Enclosing the natural occupation numbers of OHCHCHCHCHBH₂

C₄H₇BO is the planar all-trans zigzag OH–CH–CH–CH–CH–BH₂, numbered 1 to 6 in that order. Its chain bonds lie in the yz plane at ±30° to +y, with the even atoms towards +z, and all its angles are 120°, with the zigzag continued by the H on O1. It has O1–C2 = 1.34, C2–C3 = 1.36, C3–C4 = 1.44, C4–C5 = 1.37, C5–B6 = 1.53, O–H = 0.97, C–H = 1.09 and B–H = 1.19 Å. Ĥ is the Coulomb Hamiltonian of 6 π electrons (38 more are frozen) in 6 orbitals: π₁² π₂² π₃² of Hartree–Fock (RHF) in cc-pVDZ, and the 3 virtual π combinations closest to the STO-3G space. Its rounded integrals define a finite-basis problem, not the continuum one. Energies are in mEh, with totals counted from E(RHF) = −255.055 Eh. The Fock levels are π₁ −596 (75% on O1), π₂ −432 (34% on C4), π₃ −301 (33% on C5), π₄ 151 (35% on B6), π₅ 300 (37% on B6) and π₆ 411 (31% on C5). Percentages are uncertified weights of orbitals on atoms and, below, of vectors in excitations i → a of the RHF determinant (only the largest are listed).

ψ is the lowest of 175 ¹A′ states (in Cs), and n₁ ≥ … ≥ n₆ are the eigenvalues of its spin-summed one-electron density matrix. Given sharp floors L under its energy and β under the next level, bound them from the energies E and occupations of trial states φ: configuration interaction truncated by excitation rank. Bounds are rounded outwards. Widths are taken from the printed bounds; other table entries, intermediate steps and diagnostics use unrounded values.

As an exception, sums of occupations come from their rounded bounds. The margin (±) from Weyl's inequality is rounded up.

The second ¹A′ level (87% π₃ → π₄), rounded down, is β = 233. A verified Cholesky factorization of Ĥ − β plus a rank-one term proves that only ψ lies below it (this step needs the whole matrix, and is not timed below). A converged Temple bound gives L ≈ −46.34548. By Eckart, the angle between φ and ψ has sin²θ ≤ (E − L)/(β − L). Half of any orbital's occupation is a probability, sin²α, and no measurement separates two states by more than their angle, so α moves by at most θ. By min–max this holds for each n_k.

CISD lies 1.4404 above L, so θ ≤ arcsin √(1.4404/279.345) ≈ 0.07187. Its n₄ = 0.0778 has α = 0.1985, so ψ's lies between 2 sin²(0.1985 − θ) and 2 sin²(0.1985 + θ), in [0.031, 0.143]. Its n₃ = 1.9257 has α = 1.3768, so ψ's lies between 2 sin²(1.3768 − θ) and 2 sin²(1.3768 + θ), in [1.861, 1.971]. Weyl's inequality with the trace distance gives only n₄ = 0.0778 ± 0.144, which does not even prove it positive. The last column divides by the uncertified true n₄ = 0.0838.
φ | dimension | ms to find φ | E − L | θ ≤ | true θ (uncertified) | n₃ of φ | of ψ | n₄ of φ | of ψ | width/n₄
RHF | 1 | <0.1 | 46.3 | 0.420 | 0.26 | 2 | [1.668, 2] | 0 | [0, 0.332] | 4.0
CISD | 55 | 0.7 | 1.44 | 0.0719 | 0.034 | 1.9257 | [1.861, 1.971] | 0.0778 | [0.031, 0.143] | 1.3
CISDT | 120 | 1 | 1.21 | 0.0659 | 0.029 | 1.9251 | [1.867, 1.967] | 0.0784 | [0.035, 0.138] | 1.2
CISDTQ | 165 | 2 | 0.000115 | 0.000642 | 0.00021 | 1.9198 | [1.9193, 1.9204] | 0.0838 | [0.0833, 0.0844] | 0.013

With CISDTQ's θ ≤ 0.000642:
occupation | φ's natural orbital | in φ | α | in ψ
n₁ | 90% π₁ | 1.99879 | 1.54618 | [1.99872, 1.99886]
n₂ | 94% π₂ | 1.95079 | 1.41328 | [1.95038, 1.95119]
n₃ | 96% π₃ | 1.91981 | 1.36919 | [1.9193, 1.9204]
n₄ | 73% π₄ | 0.08385 | 0.20621 | [0.0833, 0.0844]
n₅ | 65% π₆ | 0.04490 | 0.15039 | [0.04451, 0.04528]
n₆ | 44% π₅ | 0.00187 | 0.03061 | [0.00179, 0.00196]

The weak occupations, from n₄ on, add up to [0.1296, 0.1317], while 6 less the others gives [0.1295, 0.1316]. Between 0.02 and 1.98, a common rule for choosing active orbitals, lie n₂ to n₅, and provably no others. Lowering L by 0.1 would widen n₄ to [0.069, 0.100], by 1 to [0.042, 0.139] and by 10 to [0.0007, 0.2937].

Varying C5–B6, with new orbitals, CISDTQ gives:
C5–B6 | E − L | β − L | θ ≤ | n₃ of φ | of ψ | n₄ of φ | of ψ
1.30 Å | 0.000193 | 264 | 0.000855 | 1.9275 (π₃) | [1.9268, 1.9282] | 0.0769 (π₄) | [0.0762, 0.0776]
1.53 Å | 0.000115 | 279 | 0.000642 | 1.9198 (π₃) | [1.9193, 1.9204] | 0.0838 (π₄) | [0.0833, 0.0844]
1.70 Å | 7.58×10⁻⁵ | 290 | 0.000512 | 1.9162 (π₃) | [1.91579, 1.91662] | 0.0870 (π₄) | [0.08657, 0.08742]
1.80 Å | 5.88×10⁻⁵ | 294 | 0.000448 | 1.9145 (π₃) | [1.91412, 1.91485] | 0.0885 (π₄) | [0.08808, 0.08883]

So n₄ rises at each step from 1.30 Å to 1.80 Å.